Rydberg blockade on a 22-site fragment of the body-centred cubic lattice, at detuning Δ = 2

Among 22 atoms, the blockaded pairs are 1–5, 1–6, 2–5, 2–6, 2–9, 2–10, 3–9, 3–10, 4–13, 4–14, 5–12, 5–15, 5–16, 6–12, 6–13, 6–16, 6–17, 7–13, 7–14, 7–17, 7–18, 8–14, 8–18, 9–15, 9–16, 9–19, 10–16, 10–17, 10–19, 11–17, 11–18, 13–20, 13–21, 14–20, 14–21, 17–21, 17–22, 18–21, 18–22. No such pair may be doubly excited. In units of half the Rabi frequency, H = −Σ σˣᵢ − Δk on the allowed configurations, where k counts excited atoms and Δ = 2. Bound the lowest energy E₀.

Bounds, including those on Hψ/ψ, ⟨k⟩ and the cliques' levels, are rounded outwards (lower ones down, upper ones up). Widths come from the printed bounds.

Keeping the blockade only inside the cliques {1}, {2}, {3,10}, {4,13}, {5,16}, {6,12}, {7,18}, {8}, {9,19}, {11}, {14,21}, {15}, {17,22}, {20} enlarges the space, which can only lower the energy. Each clique is then a superatom whose drive grows as √size, with lowest level −(2 + √(4 + 4×2))/2 > −2.733 and −(2 + √(4 + 4×1))/2 > −2.415, so E₀ ≥ −8×2.733 − 6×2.415 = −36.354.

Off-diagonal elements are ≤ 0, so E₀ ≥ min Hψ/ψ for any ψ > 0 (Barta). The N(k) configurations with k excitations leave at most F(k) atoms free to be excited. Take ψ = 1.65ᵏ. Then Hψ/ψ (last column) is lowest for an excited set that leaves the most free:
k | N | F | −k/1.65 − 2k − 1.65F ≥
0 | 1 | 22 | −36.3
1 | 22 | 19 | −33.96
2 | 192 | 18 | −34.92
3 | 884 | 16 | −34.22
4 | 2449 | 14 | −33.53
5 | 4484 | 13 | −34.49
6 | 5861 | 12 | −35.44
7 | 5744 | 11 | −36.4
8 | 4303 | 8 | −34.05
9 | 2482 | 7 | −35.01
10 | 1105 | 5 | −34.32
11 | 374 | 3 | −33.62
12 | 91 | 2 | −34.58
13 | 14 | 1 | −35.53
14 | 1 | 0 | −36.49
So this ψ gives E₀ ≥ −36.49. From above, ψ = 2.6ᵏ weights the rows by N×6.76ᵏ, mostly k = 9 (2.5%), k = 10 (7.5%), k = 11 (17.2%), k = 12 (28.3%), k = 13 (29.4%) and k = 14 (14.2%). The unrounded weights give ⟨k⟩ ≥ 12.1479, so E₀ ≤ −(2 + 2/2.6)⟨k⟩ ≤ −33.64.

Now let ψ be any function of k. Barta gives E₀ ≥ −34.48 if every ratio r(k) = ψ(k+1)/ψ(k) has F(k)r(k) ≤ 34.48 − 2k − k/r(k−1). Rounding each down:
  r(0) = 34.48/22 → 1.567
  r(1) = (34.48 − 2 − 1/1.567)/19 → 1.675
  r(2) = (34.48 − 4 − 2/1.675)/18 → 1.626
  r(3) = (34.48 − 6 − 3/1.626)/16 → 1.664
  r(4) = (34.48 − 8 − 4/1.664)/14 → 1.719
  r(5) = (34.48 − 10 − 5/1.719)/13 → 1.659
  r(6) = (34.48 − 12 − 6/1.659)/12 → 1.571
  r(7) = (34.48 − 14 − 7/1.571)/11 → 1.456
  r(8) = (34.48 − 16 − 8/1.456)/8 → 1.623
  r(9) = (34.48 − 18 − 9/1.623)/7 → 1.562
  r(10) = (34.48 − 20 − 10/1.562)/5 → 1.615
  r(11) = (34.48 − 22 − 11/1.615)/3 → 1.889
  r(12) = (34.48 − 24 − 12/1.889)/2 → 2.063
  r(13) = (34.48 − 26 − 13/2.063)/1 → 2.178
and finally 34.48 − 28 − 14/2.178 ≈ 0.052 ≥ 0. This is a tridiagonal eigenproblem with squared off-diagonals (k+1)F(k) = 22, 38, 54, 64, 70, 78, 84, 88, 72, 70, 55, 36, 26, 14. Rayleigh's upper bound replaces F(k) by its mean (k+1)N(k+1)/N(k), giving 22, 2²×192/22 ≈ 34.9, 3²×884/192 ≈ 41.4, 4²×2449/884 ≈ 44.3, 5²×4484/2449 ≈ 45.8, 6²×5861/4484 ≈ 47.1, 7²×5744/5861 ≈ 48.0, 8²×4303/5744 ≈ 47.9, 9²×2482/4303 ≈ 46.7, 10²×1105/2482 ≈ 44.5, 11²×374/1105 ≈ 41.0, 12²×91/374 ≈ 35.0, 13²×14/91 ≈ 26.0, 14²×1/14 ≈ 14.0.

Or each excited atom brings its own factor:
atoms | neighbours | factor | true occupation ≈
1, 11, 12, 22 | 1: {5,6} | 2.2 | 0.85
3, 4, 19, 20 | 3: {9,10} | 2.2 | 0.85
8, 15 | 8: {14,18} | 2.2 | 0.85
2, 7, 16, 21 | 2: {5,6,9,10} | 2.2 | 0.85
5, 18 | 5: {1,2,12,15,16} | 0.44 | <0.0001
9, 14 | 9: {2,3,15,16,19} | 0.44 | <0.0001
10, 13 | 10: {2,3,16,17,19} | 0.44 | <0.0001
6, 17 | 6: {1,2,12,13,16,17} | 0.44 | <0.0001
Of the 28,007 configurations, none is worse than the first of these three:
  {1,2,3,4,7,8,11,12,15,16,19,20,21,22} excited, none free: −28 − 14/2.2 ≥ −34.364
  {1,2,3,12,15,16,19} excited, {4,7,8,11,13,14,17,18,20,21,22} free: −14 − 7/2.2 − 7×2.2 − 4×0.44 ≥ −34.342
  none excited, all free: −14×2.2 − 8×0.44 ≥ −34.320
So E₀ ≥ −34.364, against −36.49 with one factor.

Barta's and Rayleigh's bounds, each optimized separately, with parameters counted after symmetry and widths relative to the 5.7992 that driving provably gains below −28:
  ψ(k), from the two tridiagonal eigenvalues (14 parameters): [−34.4760, −33.6477], 14%
  a factor per excited atom (8 parameters, 0.3 s): [−34.3507, −33.7992], 9.5%
  × a function of k (21 parameters, 0.5 s): [−33.8926, −33.7992], 1.6%
  × a factor per free atom (29 parameters, 2 s): [−33.8022, −33.7992], 0.052%
  × second-neighbour pair factors (45 parameters, 6 s): [−33.8004, −33.7992], 0.021%
  eigenvector (all 28,007 configurations): [−33.7993, −33.7992]

Elsewhere ψ(k) gives [−4.86, −4.51] at Δ = −4, [−16.87, −13.17] at Δ = 0 and [−280.70, −280.69] at Δ = 20. For large Δ the ends approach −14Δ − 14/Δ and −14Δ − 14.0/Δ.